LiBe⁶⁺ at a bond length of 2.5, 5dσ state: a lower bound for an excited state, by cutting at its nodes

An electron moves around two fixed nuclei on the z axis: A, of charge 4, at z = −1.25, and B, of charge 3, at z = 1.25. Its distances are a from A and b from B. In atomic units, without the constant Coulomb energy between A and B,
  H = −∇²/2 + V, with V = −4/a − 3/b.
Use the prolate spheroidal coordinates λ = 2(a + b)/5 and μ = 2(a − b)/5, and let p = λ² − μ², so that λ ≥ 1, −1 ≤ μ ≤ 1 and V = 4μ/(5p) − 28λ/(5p). The eigenfunctions with angular momentum 0 about the axis can be taken to be a function of λ times a function of μ. E is the energy of the one with two nodes in λ and two nodes in μ, named here by its united-atom limit. Numerically, E ≈ −1.10979 (computed). The task is to prove E ≥ −1.111 without a basis set.

On functions of λ and μ, 3.125p(H + 1.111) acts as the sum of
  L = −(λ² − 1)∂²/∂λ² − 2λ∂/∂λ + 3.471875λ² − 17.5λ and
  M = −(1 − μ²)∂²/∂μ² + 2μ∂/∂μ + 2.5μ − 3.471875μ².
Let F be L's eigenvalue with two nodes, and G be M's with two nodes. If −1.111 is replaced by a higher energy, F + G falls, because p > 0, and it vanishes at E. So the claim is that F + G ≥ 0. Numerically F ≈ −4.3382 and G ≈ 4.3608, so the two lower bounds can afford to lose 0.0226 between them.

To bound an eigenvalue with n nodes, cut the range at any n points. Vanishing there is n conditions, so by the min–max principle the eigenvalue is at least the lowest of the pieces' own lowest eigenvalues, for functions that vanish at the cuts. Nothing is lost if the cuts are at the true nodes. By Barta's inequality, a piece's lowest eigenvalue is at least the infimum of w = Lφ/φ, or Mφ/φ, for any smooth φ that is positive inside it. Take φ to be exp(−S) times a factor that vanishes at the cuts, with separate coefficients in S on each piece. Each round works on one variable, and first tries moving its cuts, if any are free to move. If there are none, or that wins back too little of the loss, it adds a term instead. The terms to try are drawn at random from a short list, with some constants sized from the computed mean of λ on its outermost piece. They are judged by the total over the pieces, since moving the cuts can share out a gain. Optimized values are only computed. The losses come from the printed numbers, as does the final percentage, which is rounded up.

A hydrogen-like 5d orbital with this energy has its radial nodes at r ≈ 1.46 and 3.24. At that distance from the axis in the midplane, λ = √(1 + 0.64r²), so first cut at λ = 1.5 and 2.8.
On 1 ≤ λ ≤ 1.5, with φ = (1.5 − λ) exp(−αλ),
  w = −α²(λ² − 1) + (2α − 17.5)λ + 3.471875λ² − 2α(λ² − 1)/(1.5 − λ) + 2λ/(1.5 − λ).
The best choice is α ≈ 0.810, for which inf w ≈ −8.8.
On 1.5 ≤ λ ≤ 2.8, with φ = (2.8 − λ)(λ − 1.5) exp(−αλ),
  w = −α²(λ² − 1) + (2α − 17.5)λ + 3.471875λ² − (2 + 8.6λ − 6λ²)/((2.8 − λ)(λ − 1.5)) + 2α(4.3 − 2λ)(λ² − 1)/((2.8 − λ)(λ − 1.5)).
The best choice is α ≈ 0.977, for which inf w ≈ −3.8.
On λ ≥ 2.8, with φ = (λ − 2.8) exp(−αλ),
  w = −α²(λ² − 1) + (2α − 17.5)λ + 3.471875λ² + 2α(λ² − 1)/(λ − 2.8) − 2λ/(λ − 2.8).
The best choice is α ≈ 1.06, for which inf w ≈ −3.0.

First cut μ at the nodes of the united atom's spherical harmonic, μ = −0.58 and 0.58. With only μ in S, some piece has no bound (computed), so include μ² too.
On −1 ≤ μ ≤ −0.58, with φ = (−0.58 − μ) exp(−αμ − βμ²),
  w = 2β(1 − μ²) + (2.5 − 2α)μ − (4β + 3.471875)μ² − 2α(1 − μ²)/(−0.58 − μ) − 2μ/(−0.58 − μ) − 4βμ(1 − μ²)/(−0.58 − μ) − (1 − μ²)(α + 2βμ)².
The best choice is α ≈ 0.613 and β ≈ −0.225, for which inf w ≈ 0.9.
On −0.58 ≤ μ ≤ 0.58, with φ = (0.58 + μ)(0.58 − μ) exp(−αμ − βμ²),
  w = 2β(1 − μ²) + (2.5 − 2α)μ − (4β + 3.471875)μ² − (6μ² − 2)/((0.58 + μ)(0.58 − μ)) − 4αμ(1 − μ²)/((0.58 + μ)(0.58 − μ)) − 8βμ²(1 − μ²)/((0.58 + μ)(0.58 − μ)) − (1 − μ²)(α + 2βμ)².
The best choice is α ≈ 0.157 and β ≈ −0.146, for which inf w ≈ 5.6.
On 0.58 ≤ μ ≤ 1, with φ = (μ − 0.58) exp(−αμ − βμ²),
  w = 2β(1 − μ²) + (2.5 − 2α)μ − (4β + 3.471875)μ² + 2α(1 − μ²)/(μ − 0.58) + 2μ/(μ − 0.58) + 4βμ(1 − μ²)/(μ − 0.58) − (1 − μ²)(α + 2βμ)².
The best choice is α ≈ −0.829 and β ≈ 0.004, for which inf w ≈ 5.4.

Round 1. The bounds lose 4.5 on F and 3.5 on G, so work on F. The lowest piece is 1 ≤ λ ≤ 1.5. A piece's level rises as it shrinks, so adjust the cuts numerically, towards equal bounds. Rounded, the new cuts are at λ = 1.344 and 2.615, and inf w on the pieces is −5.77, −5.79 and −5.78.

Round 2. The bounds lose 1.5 on F and 3.5 on G, so work on G. The lowest piece is −1 ≤ μ ≤ −0.58. A piece's level rises as it shrinks, so adjust the cuts numerically, towards equal bounds. Rounded, the new cuts are at μ = −0.727 and 0.4956, and inf w on the pieces is 4.3384, 4.3406 and 4.3396.

Round 3. The bounds lose 1.5 on F and 0.022 on G, so work on F. An attempt to move the cuts gains little. The piece whose bound is furthest below its own computed level is λ ≥ 2.615, where the best S is about 1.08λ, for which w is 72.9, 5.2, −5.6, 3.5 and 65.9 at λ = 2.7, 3, 3.7, 5.4 and 8.7. Try another term in S:
  term | inf w on each piece
  1/(5 + λ) | −5.57, −5.22, −3.47
  λ² | −5.57, −5.30, −5.78
  ln(1 + λ) | −5.58, −5.17, −3.53
  ln(5 + λ) | −5.57, −5.25, −4.55
On the unbounded piece, λ² or λ³ would send w to −∞, so neither is ever used there, and the last entry in such a row is just the old bound.
Keep 1/(5 + λ), which has the highest total, so that S = αλ + β/(5 + λ).

Round 4. The bounds lose 1.2 on F and 0.022 on G, so work on F. The lowest piece is 1 ≤ λ ≤ 1.344. A piece's level rises as it shrinks, so adjust the cuts numerically, towards equal bounds. Rounded, the new cuts are at λ = 1.316 and 2.529, and inf w on the pieces is −4.77, −4.78 and −4.78.

Round 5. The bounds lose 0.44 on F and 0.022 on G, so work on F. An attempt to move the cuts gains little. The piece whose bound is furthest below its own computed level is λ ≥ 2.529, where the best S is about 1.8187λ + 57/(5 + λ), for which w is 41.54, −0.13, −4.77, −2.07 and 2.57 at λ = 2.6, 2.9, 3.6, 5.3 and 8.6. Try another term in S:
  term | inf w on each piece
  ln(1 + λ) | −4.77, −4.70, −4.75
  λ³ | −4.76, −4.70, −4.78
  ln(λ) | −4.77, −4.70, −3.62
  λ² | −4.77, −4.70, −4.78
  1/(1 + λ) | −4.77, −4.70, −3.63
Keep ln(λ), which has the highest total, so that S = αλ + β/(5 + λ) + γ ln(λ).

Round 6. The bounds lose 0.43 on F and 0.022 on G, so work on F. The lowest piece is 1 ≤ λ ≤ 1.316. A piece's level rises as it shrinks, so adjust the cuts numerically, towards equal bounds. Rounded, the new cuts are at λ = 1.3035 and 2.4821, and inf w on the pieces is −4.3621, −4.3638 and −4.3628.

Round 7. The bounds lose 0.026 on F and 0.022 on G, so work on F. An attempt to move the cuts gains little. The piece whose bound is furthest below its own computed level is λ ≥ 2.4821, where the best S is about 1.86326λ − 78.95/(5 + λ) − 6.83 ln(λ), for which w is 17.283, −4.314, −4.331, −4.153 and 3.767 at λ = 2.5, 2.9, 3.6, 5.2 and 8.6. Try another term in S:
  term | inf w on each piece
  1/λ | −4.3612, −4.3588, −4.3001
  ln(5 + λ) | −4.3611, −4.3589, −4.3582
  1/(1 + λ) | −4.3612, −4.3587, −4.3587
  λ² | −4.3611, −4.3590, −4.3628
Keep 1/λ, which has the highest total, so that S = αλ + β/(5 + λ) + γ ln(λ) + δ/λ.

Round 8. The bounds lose 0.023 on F and 0.022 on G, so work on F. The lowest piece is 1 ≤ λ ≤ 1.3035. A piece's level rises as it shrinks, so adjust the cuts numerically, towards equal bounds. Rounded, the new cuts are at λ = 1.30286 and 2.47961, and inf w on the pieces is −4.3397, −4.3395 and −4.3396.

Round 9. The bounds lose 0.0015 on F and 0.022 on G, so work on G. An attempt to move the cuts gains little. The piece whose bound is furthest below its own computed level is −0.727 ≤ μ ≤ 0.4956, where the best S is about 0.4057μ − 0.247μ², for which w is 5.726, 4.358, 4.355, 4.401 and 4.414 at μ = −0.7, −0.4, −0.1, 0.2 and 0.4. Try another term in S:
  term | inf w on each piece
  ln(1 + μ²) | 4.3422, 4.3467, 4.3504
  μ⁶ | 4.3417, 4.3421, 4.3478
  1/(2 − μ) | 4.3421, 4.3688, 4.3478
  ln(2 + μ) | 4.3418, 4.3730, 4.3498
Keep ln(2 + μ), which has the highest total, so that S = αμ + βμ² + γ ln(2 + μ).

Round 10. The bounds lose 0.0015 on F and 0.019 on G, so work on G. The lowest piece is −1 ≤ μ ≤ −0.727. A piece's level rises as it shrinks, so adjust the cuts numerically, towards equal bounds. Rounded, the new cuts are at μ = −0.72745 and 0.4964, and inf w on the pieces is 4.3584, 4.3584 and 4.3583.

The bounds are now about −4.3397 and 4.3583, whose sum is safely positive. So it is enough to prove F ≥ −4.35 and G ≥ 4.35. On each piece, try subsets of the terms, and keep the fewest that leave room for rounding. Round their coefficients one at a time, optimizing the rest again. With these rounded coefficients, each piece's inequality is one for a polynomial on an interval, and is proved by Bernstein subdivision:
  1 ≤ λ ≤ 1.30286: φ = (1.30286 − λ) exp(−S) with S = 4.76λ + 116/(5 + λ) gives w ≥ −4.35
  1.30286 ≤ λ ≤ 2.47961: φ = (2.47961 − λ)(λ − 1.30286) exp(−S) with S = 1.796λ − 1.32 ln(λ) − 0.4/λ gives w ≥ −4.35
  λ ≥ 2.47961: φ = (λ − 2.47961) exp(−S) with S = 1.282λ + 214.6/(5 + λ) + 14 ln(λ) + 16/λ gives w ≥ −4.35
  −1 ≤ μ ≤ −0.72745: φ = (−0.72745 − μ) exp(−S) with S = 1.614μ + 0.06μ² gives w ≥ 4.35
  −0.72745 ≤ μ ≤ 0.4964: φ = (0.4964 − μ)(0.72745 + μ) exp(−S) with S = 0.579μ − 0.287μ² − 0.34 ln(2 + μ) gives w ≥ 4.35
  0.4964 ≤ μ ≤ 1: φ = (μ − 0.4964) exp(−S) with S = 1.71μ − 0.36μ² − 5 ln(2 + μ) gives w ≥ 4.35
Hence F + G ≥ 0, and E ≥ −1.111, which is within 0.11% of the computed E.